Entropy of the hard-core lattice gas on a two-dimensional net with coordination 3 and 4

The infinite net has sites A, B, C and D in each cell (x,y). The bonds are A–B, A–C, A–D(0,−1), B–C, B–D(−1,0), B–D(−1,−1), C–D and their translates, where a bare letter means cell 0. Each site holds n = 0 or 1 particles. The Boltzmann weight has a factor (1 − nᵢnⱼ) for each bond. Z sums these weights on a box of N sites with free boundaries. Bound p = lim (ln Z)/N, the entropy per site.

Bounds are rounded outwards (lower ones down, upper ones up). Gaps and percentages come from the printed numbers.

Label sublattices by x mod 2, and give the states 0, 1 independent probabilities (1, 0) on A, B₁, C₀ and D₁; (1/2, 1/2) on B₀, C₁ and D₀, which breaks no exclusion. No state has an entropy above p, so p ≥ 0.2599.

Order the sites by y, then x, then letter, and write the weight as a product of one factor W per site, which depends on that site and on a few earlier ones, its shield. Summing over the last site turns its W into a number R(shield), and so on backwards, so each site multiplies Z by between min R and max R. Moving a positive factor from some sites in one W to their translates in another leaves p unchanged, and can make R more even. Each site is numbered 0, and its shield 1, 2, … is the first k of its list, but always includes those before the semicolon, with which it interacts.
A: D(0,−1); D(−1,0), D(−1,−1), D(1,−1), D(2,−1), D(−2,0), D(3,−1), D(−3,0), D(4,−1)
B: A, D(−1,0), D(−1,−1); D(0,−1), D(1,−1), D(2,−1), D(−2,0), D(3,−1), D(−3,0)
C: B, A; D(0,−1), D(−1,0), D(1,−1), D(2,−1), D(−2,0), D(3,−1), D(−3,0)
D: C; D(0,−1), D(−1,0), D(1,−1), D(2,−1), D(−2,0), D(3,−1), D(−3,0), D(4,−1)
States that break an exclusion within the shield cannot occur, and are left out.

With nothing moved, only the sites that interact with site 0 matter.
A: W = (1 − n₀n₁), so R(0) = 2, R(1) = 1.
B: W = (1 − n₀n₁)(1 − n₀n₂)(1 − n₀n₃), so R(000) = 2, and otherwise R = 1.
C: With the exclusion already obeyed on 1–2, W = (1 − n₀n₁)(1 − n₀n₂), so R(00) = 2, R(01) = R(10) = 1.
D: W = (1 − n₀n₁), so R(0) = 2, R(1) = 1.
Hence 1 × 1 × 1 × 1 ≤ e^(4p) ≤ 2 × 2 × 2 × 2, and 0.000 ≤ p ≤ 0.694.

At k = 1, move factors from 1 of A to 0 of D; 1 of B to 0 of A; 2 of B to 0 of D; 3 of B to 0 of D; 2 of C to 0 of A; 1 of C to 0 of B and 1 of D to 0 of C.
A: W = (1 − n₀n₁) · (3/2)^n₁ · (6/7)^n₀ · (3/5)^n₀, so R(0) = 1 + 18/35 = 53/35, R(1) = 3/2.
B: W = (1 − n₀n₁)(1 − n₀n₂)(1 − n₀n₃) · (7/6)^(n₁ + n₂ + n₃) · (3/5)^n₀, so R(000) = 1 + 3/5 = 8/5, R(001) = R(010) = R(100) = 7/6, R(011) = R(101) = R(110) = 49/36, R(111) = 343/216.
C: With the exclusion already obeyed on 1–2, W = (1 − n₀n₁)(1 − n₀n₂) · (5/3)^(n₁ + n₂) · (2/3)^n₀, and R = 1 + 2/3 = 5/3 always.
D: W = (1 − n₀n₁) · (2/3)^(n₀ − n₁) · (6/7)^(2n₀), so R(0) = 1 + 24/49 = 73/49, R(1) = 3/2.
Hence 3/2 × 7/6 × 5/3 × 73/49 ≤ e^(4p) ≤ 53/35 × 8/5 × 5/3 × 3/2, and 0.367 ≤ p ≤ 0.451.

Next, arbitrary moved factors are optimized for each side separately, the lower one by a local search. The upper bound is then the Markov entropy decomposition, which replaces the entropy per site by that of a site given its shield. Gaps are relative to Δ ≈ 0.412, the midpoint of the best bounds.
k | shield states | p ≥ | p ≤ | gap/Δ | time
1 | 15 | 0.397 | 0.448 | 12% | 0.08 s
2 | 19 | 0.397 | 0.429 | 7.8% | 0.09 s
3 | 29 | 0.4062 | 0.4161 | 2.4% | 0.1 s
4 | 52 | 0.4112 | 0.4132 | 0.49% | 0.1 s
5 | 104 | 0.41161 | 0.41178 | 0.041% | 0.1 s
6 | 208 | 0.411662 | 0.411701 | 0.0095% | 0.1 s
7 | 416 | 0.4116856 | 0.4116927 | 0.0017% | 0.3 s
8 | 832 | 0.4116888 | 0.4116906 | 0.00044% | 0.9 s
9 | 1,664 | 0.41168922 | 0.41168959 | 9.0×10⁻⁵% | 5 s

The Bethe approximation, 0.4196, lies 1.9% of Δ above the best upper bound. At k = 7, the upper bound is 0.694 with nothing moved, 0.4478 with one-site factors, 0.41477 with pairs, 0.4117110 with triples and 0.4116927 with four-site factors, as with all factors.

The local distribution that attains the k = 9 upper bound has, uncertified, ⟨nᵢ⟩ = 0.220, against 0.188 in the product state. With an added weight w^(nᵢ) for each site, the bounds on p are these.
w | product state ≥ | k = 7 ≥ | k = 7 ≤
4/5 | 0.220 | 0.3642260 | 0.3642294
7/8 | 0.235 | 0.3828987 | 0.3829033
10/11 | 0.242 | 0.3910218 | 0.3910270
1 | 0.259 | 0.4116856 | 0.4116927
11/10 | 0.278 | 0.4329221 | 0.4329319
8/7 | 0.285 | 0.441596 | 0.441608
5/4 | 0.303 | 0.462283 | 0.462298